The fourth electron miniband of a GaAs/AlGaAs superlattice with eight layers in 25 nm

At zero in-plane momentum, an electron's envelope u(z) has H = −(d/dz) p (d/dz) + V, with p = (38.1/m) meV nm² for a relative mass m. These model layers repeat without end:

layer | material | d (nm) | V (meV) | m
1 | Al0.4Ga0.6As | 2.5 | 330 | 0.1
2 | GaAs | 4 | 0 | 0.067
3 | Al0.1Ga0.9As | 2 | 85 | 0.075
4 | Al0.4Ga0.6As | 1 | 330 | 0.1
5 | GaAs | 5 | 0 | 0.067
6 | Al0.4Ga0.6As | 1.5 | 330 | 0.1
7 | GaAs | 6 | 0 | 0.067
8 | Al0.1Ga0.9As | 3 | 85 | 0.075

Enclose miniband 4 for all Bloch vectors, in meV.

All bounds are rounded outwards (lower ones down, upper ones up). Widths, gaps and percentages come from the printed bounds.

A free (Neumann) cut lets u jump, so it can only lower the levels. A hard (Dirichlet) one forces u = 0, and can only raise them. Neither leaves any dependence on the Bloch vector. Cutting all eight interfaces leaves boxes with levels V + p(jπ/d)², from j = 0 if free and j = 1 if hard. Here p ≈ 381.0, 568.7, 508.0, 381.0, 568.7, 381.0, 568.7, 508.0 and pπ²/d² ≈ 601.7, 350.8, 1253, 3760, 224.5, 1671, 155.9, 557.1. Rounded outwards, the free levels start 0, 0, 0, 85, 85 and the hard ones 156, 225, 351, 624, 643.

Cutting through the middles of layers 1, 4 and 6 leaves three wells.

between layers | lowest free levels ≥ | lowest hard levels ≤
1 and 4 | 68.3, 239.6 | 99.8, 386.6
4 and 6 | 50.4, 258.1 | 127.4, 518.8
6 and 1 | 43.9, 161.9, 303.8 | 60.1, 214.9, 419.7

Sorted, these put miniband 4 in [161.9, 214.9] and miniband 5 above 239.6, which proves a gap between them.

Each level is certified by a count. A layer's solution with end values u and w gives ⟨H − E⟩ = a(u² + w²) − 2buw, where q = √(|E − V|/p), a = pq cot qd and b = pq/sin qd (hyperbolic if E < V). Adding these forms gives an exact Schur complement, a cyclic matrix in which neighbouring interfaces couple by −b (the last by +b if u is antiperiodic). So the levels below E number Σ ⌊qd/π⌋, over layers with E > V, plus that matrix's negative pivots (Wittrick–Williams).

By Floquet theory the bottom of miniband 4 is the fourth antiperiodic level. At E = 182.7, with p and q unrounded in the later columns:

layer | E − V | q | qd | a | b
1 | −147.3 | 0.6218 | 1.554 | 259.04 | 104.79
2 | 182.7 | 0.5668 | 2.267 | −269.56 | 420.18
3 | 97.7 | 0.4385 | 0.877 | 185.26 | 289.75
4 | −147.3 | 0.6218 | 0.622 | 428.88 | 357.51
5 | 182.7 | 0.5668 | 2.834 | −1014.97 | 1064.92
6 | −147.3 | 0.6218 | 0.933 | 323.70 | 220.60
7 | 182.7 | 0.5668 | 3.401 | 1214.98 | −1257.01
8 | 97.7 | 0.4385 | 1.316 | 58.11 | 230.24

From the interface before layer 1, the diagonal is 317.15, −10.52, −84.30, 614.14, −586.09, −691.27, 1538.68, 1273.09 and the corner entry 230.24. These rounded entries have pivots 317, −45.1, 3827, 592, −802, 723, 1471, 0.60, of the same signs as the exact ones, so the count is 1 + 2 = 3 and the bottom is above 182.7.

The top of miniband 4 is the fourth periodic level. At E = 188.2:

layer | E − V | q | qd | a | b
1 | −141.8 | 0.6101 | 1.525 | 255.54 | 106.18
2 | 188.2 | 0.5753 | 2.301 | −292.97 | 439.15
3 | 103.2 | 0.4507 | 0.901 | 181.16 | 291.97
4 | −141.8 | 0.6101 | 0.610 | 427.13 | 358.35
5 | 188.2 | 0.5753 | 2.876 | −1204.71 | 1248.34
6 | −141.8 | 0.6101 | 0.915 | 321.23 | 221.73
7 | 188.2 | 0.5753 | 3.452 | 1020.81 | −1071.95
8 | 103.2 | 0.4507 | 1.352 | 50.87 | 234.55

From the interface before layer 1, the diagonal is 306.41, −37.43, −111.81, 608.29, −777.58, −883.48, 1342.04, 1071.68 and the corner entry −234.55. These rounded entries have pivots 306, −74.2, 2486, 574, −1001, 673, 1269, −0.26, of the same signs as the exact ones, so the count is 1 + 3 = 4 and the top is below 188.2.

Bisecting on the same count gives the levels for each choice of cut:

cut at | bottom ≥ | top ≤ | excess over the last row's width | time
every interface | 85 | 624 | 9863% | –
every barrier | 161.9 | 214.9 | 880% | 0.7 s
middle of layer 1 only | 177.5 | 193.1 | 188% | 0.1 s on average
middle of layer 2 only | 106 | 231 | 2211% | –
middle of layer 3 only | 181.65 | 188.34 | 24% | –
middle of layer 4 only | 182.25 | 190.18 | 47% | –
middle of layer 5 only | 102 | 254 | 2710% | –
middle of layer 6 only | 168.6 | 203.8 | 551% | –
middle of layer 7 only | 103 | 240 | 2432% | –
middle of layer 8 only | 177.9 | 250.1 | 1235% | –
no cut | 182.76 | 188.17 | – | 0.1 s

The free cut in layer 6 loses about 14 at the bottom. Adding γu² just after it and subtracting γu² just before it changes nothing in the uncut crystal, but makes the bound 178.02 at γ = 120, 182.76 at γ = 250 and 136.77 at γ = 500 meV nm. These γ are chosen from the uncut crystal's edge state, as about half, once and twice its p(du/dz)/u ≈ 248 there.

With no cut, the bottom is also at most 182.77 and the top at least 188.16, so the width lies in [5.39, 5.41]. Miniband 3 ends in [98.34, 98.35], so the gap below lies in [84.41, 84.43]. Miniband 5 starts in [262.89, 262.90], so the gap above lies in [74.72, 74.74].